Masses 1, 2, 5 and 5 with charges 1, 3, 2 and 3 in a 3D trap, at coupling 0.2

In the 3D continuum (ħ = 1), with no exchange symmetry imposed,
H = p₁²/2 + p₂²/4 + p₃²/10 + p₄²/10 + r₁²/2 + 3r₂²/2 + r₃² + 3r₄²/2 + 0.6/r₁₂ + 0.4/r₁₃ + 0.6/r₁₄ + 1.2/r₂₃ + 1.8/r₂₄ + 1.2/r₃₄.
Bound the lowest energy E.

Final and intermediate bounds are rounded outwards (lower ones down, upper ones up), with their coefficients rounded in the safe direction. Gaps come from the printed bounds.

1. No repulsion. Dropping the positive repulsion leaves independent oscillators, so E ≥ (3/2)(1 + √6/2 + √10/5 + √15/5) ≥ 5.447.

2. Tangents. By convexity in r², g/r ≥ 3g/(2d) − gr²/(2d³):
d = 1.7: 0.6/r₁₂ ≥ 0.5294 − 0.123r₁₂²/2
d = 1.7: 0.4/r₁₃ ≥ 0.3529 − 0.082r₁₃²/2
d = 1.6: 0.6/r₁₄ ≥ 0.5625 − 0.147r₁₄²/2
d = 1.4: 1.2/r₂₃ ≥ 1.2857 − 0.438r₂₃²/2
d = 1.3: 1.8/r₂₄ ≥ 2.0769 − 0.820r₂₄²/2
d = 1.3: 1.2/r₃₄ ≥ 1.3846 − 0.547r₃₄²/2
The potential is then at least 6.192 + Σ Kᵢⱼrᵢ·rⱼ/2, with K = [0.648, 0.123, 0.082, 0.147; 0.123, 1.619, 0.438, 0.82; 0.082, 0.438, 0.933, 0.547; 0.147, 0.82, 0.547, 1.486].

3. A sum of squares. For symmetric B and the mass matrix M, Σ ‖(∇ⱼ + (Br)ⱼ)ψ‖²/(2mⱼ) ≥ 0 says that the kinetic energy plus r·BM⁻¹Br/2 is at least (3/2)Σ Bᵢᵢ/mᵢ. B = [0.79, 0.07, 0.05, 0.1; 0.07, 1.74, 0.3, 0.57; 0.05, 0.3, 2.02, 0.51; 0.1, 0.57, 0.51, 2.49] leaves
K − BM⁻¹B = [0.01895, −0.0076, 0.0016, −0.00685; −0.0076, 0.01732, −0.00584, 0.00264; 0.0016, −0.00584, 0.0174, −0.00352; −0.00685, 0.00264, −0.00352, 0.02151],
which is diagonally dominant, hence nonnegative. Dropping it, E ≥ 6.192 + (3/2)(0.79 + 1.74/2 + 2.02/5 + 2.49/5) = 10.035.

4. A Gaussian trial state. In exp(−r·Cr/20), ⟨pᵢ²⟩ = 0.15Cᵢᵢ, and each Cartesian component has the covariance 5C⁻¹. A component of rᵢⱼ has the variance σ² = 5(C⁻¹ᵢᵢ + C⁻¹ⱼⱼ − 2C⁻¹ᵢⱼ), and ⟨1/rᵢⱼ⟩ = √(2/π)/σ. Take C = [8, 1, 1, 1; 1, 17, 4, 6; 1, 4, 18, 6; 1, 6, 6, 24], whose leading minors are 8, 135, 2293, 47290, with C⁻¹ = [5988, −252, −234, −128; −252, 3138, −464, −658; −234, −464, 2947, −611; −128, −658, −611, 2293]/47290.
Kinetic energy: 0.075(8 + 17/2 + 18/5 + 24/5) = 1.8675
Trap: (15/2)(5988 + 3·3138 + 2·2947 + 3·2293)/47290 ≤ 4.4685
Repulsion: √(18916/π)·(0.6/√9630 + 0.4/√9403 + 0.6/√8537 + 1.2/√7013 + 1.8/√6747 + 1.2/√6462) ≤ 5.2691
So E ≤ 1.8675 + 4.4685 + 5.2691 ≤ 11.606.

Result: 10.035 ≤ E ≤ 11.606. The gap is 25.5% of the trial energy's rise above step 1, 6.159.

Second case. With no exchange symmetry imposed,
H = p₁²/2 + p₂²/4 + p₃²/10 + p₄²/10 + r₁²/2 + 3r₂²/2 + r₃² + 3r₄²/2 + 1.5/r₁₂ + 1/r₁₃ + 1.5/r₁₄ + 3/r₂₃ + 4.5/r₂₄ + 3/r₃₄.

1. No repulsion. Dropping the positive repulsion leaves independent oscillators, so E ≥ (3/2)(1 + √6/2 + √10/5 + √15/5) ≥ 5.44.

2. Tangents. By convexity in r², g/r ≥ 3g/(2d) − gr²/(2d³):
d = 2: 1.5/r₁₂ ≥ 1.125 − 0.188r₁₂²/2
d = 2: 1/r₁₃ ≥ 0.75 − 0.125r₁₃²/2
d = 2: 1.5/r₁₄ ≥ 1.125 − 0.188r₁₄²/2
d = 1.7: 3/r₂₃ ≥ 2.647 − 0.611r₂₃²/2
d = 1.7: 4.5/r₂₄ ≥ 3.970 − 0.916r₂₄²/2
d = 1.7: 3/r₃₄ ≥ 2.647 − 0.611r₃₄²/2
The potential is then at least 12.264 + Σ Kᵢⱼrᵢ·rⱼ/2, with K = [0.499, 0.188, 0.125, 0.188; 0.188, 1.285, 0.611, 0.916; 0.125, 0.611, 0.653, 0.611; 0.188, 0.916, 0.611, 1.285].

3. A sum of squares. B = [0.68, 0.11, 0.08, 0.12; 0.11, 1.48, 0.5, 0.72; 0.08, 0.5, 1.47, 0.58; 0.12, 0.72, 0.58, 2.15] leaves
K − BM⁻¹B = [0.02639, 0.00652, 0.00566, 0.00592; 0.00652, 0.02402, 0.00168, 0.0024; 0.00566, 0.00168, 0.02214, 0.00148; 0.00592, 0.0024, 0.00148, 0.01962],
which is diagonally dominant, hence nonnegative. Dropping it, E ≥ 12.264 + (3/2)(0.68 + 1.48/2 + 1.47/5 + 2.15/5) = 15.48.

4. A Gaussian trial state. Take C = [6, 1, 1, 2; 1, 14, 5, 8; 1, 5, 13, 7; 2, 8, 7, 19], whose leading minors are 6, 83, 925, 11708, with C⁻¹ = [2025, −21, −47, −187; −21, 1145, −225, −397; −47, −225, 1169, −331; −187, −397, −331, 925]/11708.
Kinetic energy: 0.075(6 + 14/2 + 13/5 + 19/5) = 1.455
Trap: (15/2)(2025 + 3·1145 + 2·1169 + 3·925)/11708 ≤ 6.773
Repulsion: √(4683.2/π)·(1.5/√3212 + 1/√3288 + 1.5/√3324 + 3/√2764 + 4.5/√2864 + 3/√2756) ≤ 10.356
So E ≤ 1.455 + 6.773 + 10.356 ≤ 18.59.

Result: 15.48 ≤ E ≤ 18.59. The gap is 23.7% of the trial energy's rise above step 1, 13.15.

Third case. With no exchange symmetry imposed,
H = p₁²/2 + p₂²/4 + p₃²/10 + p₄²/10 + r₁²/2 + 3r₂²/2 + r₃² + 3r₄²/2 + 3/r₁₂ + 2/r₁₃ + 3/r₁₄ + 6/r₂₃ + 9/r₂₄ + 6/r₃₄.

1. No repulsion. As in the last case.

2. Tangents. By convexity in r², g/r ≥ 3g/(2d) − gr²/(2d³):
d = 2.3: 3/r₁₂ ≥ 1.956 − 0.247r₁₂²/2
d = 2.3: 2/r₁₃ ≥ 1.304 − 0.165r₁₃²/2
d = 2.2: 3/r₁₄ ≥ 2.045 − 0.282r₁₄²/2
d = 2.1: 6/r₂₃ ≥ 4.285 − 0.648r₂₃²/2
d = 2.1: 9/r₂₄ ≥ 6.428 − 0.972r₂₄²/2
d = 2.1: 6/r₃₄ ≥ 4.285 − 0.648r₃₄²/2
The potential is then at least 20.303 + Σ Kᵢⱼrᵢ·rⱼ/2, with K = [0.306, 0.247, 0.165, 0.282; 0.247, 1.133, 0.648, 0.972; 0.165, 0.648, 0.539, 0.648; 0.282, 0.972, 0.648, 1.098].

3. A sum of squares. B = [0.52, 0.16, 0.12, 0.23; 0.16, 1.33, 0.58, 0.85; 0.12, 0.58, 1.15, 0.65; 0.23, 0.85, 0.65, 1.72] leaves
K − BM⁻¹B = [0.00934, 0.00438, −0.0013, −0.00032; 0.00438, 0.01117, −0.0008, 0.00215; −0.0013, −0.0008, 0.0074, 0.0008; −0.00032, 0.00215, 0.0008, 0.00767],
which is diagonally dominant, hence nonnegative. Dropping it, E ≥ 20.303 + (3/2)(0.52 + 1.33/2 + 1.15/5 + 1.72/5) ≥ 22.94.

4. A Gaussian trial state. Take C = [5, 2, 1, 2; 2, 13, 6, 9; 1, 6, 10, 7; 2, 9, 7, 16], whose leading minors are 5, 61, 441, 3782, with C⁻¹ = [813, −93, 13, −55; −93, 527, −155, −217; 13, −155, 591, −173; −55, −217, −173, 441]/3782.
Kinetic energy: 0.075(5 + 13/2 + 10/5 + 16/5) ≤ 1.253
Trap: (15/2)(813 + 3·527 + 2·591 + 3·441)/3782 ≤ 9.716
Repulsion: √(1512.8/π)·(3/√1526 + 2/√1378 + 3/√1364 + 6/√1428 + 9/√1402 + 6/√1378) ≤ 16.956
So E ≤ 1.253 + 9.716 + 16.956 ≤ 27.93.

Result: 22.94 ≤ E ≤ 27.93. The gap is 22.2% of the trial energy's rise above step 1, 22.49.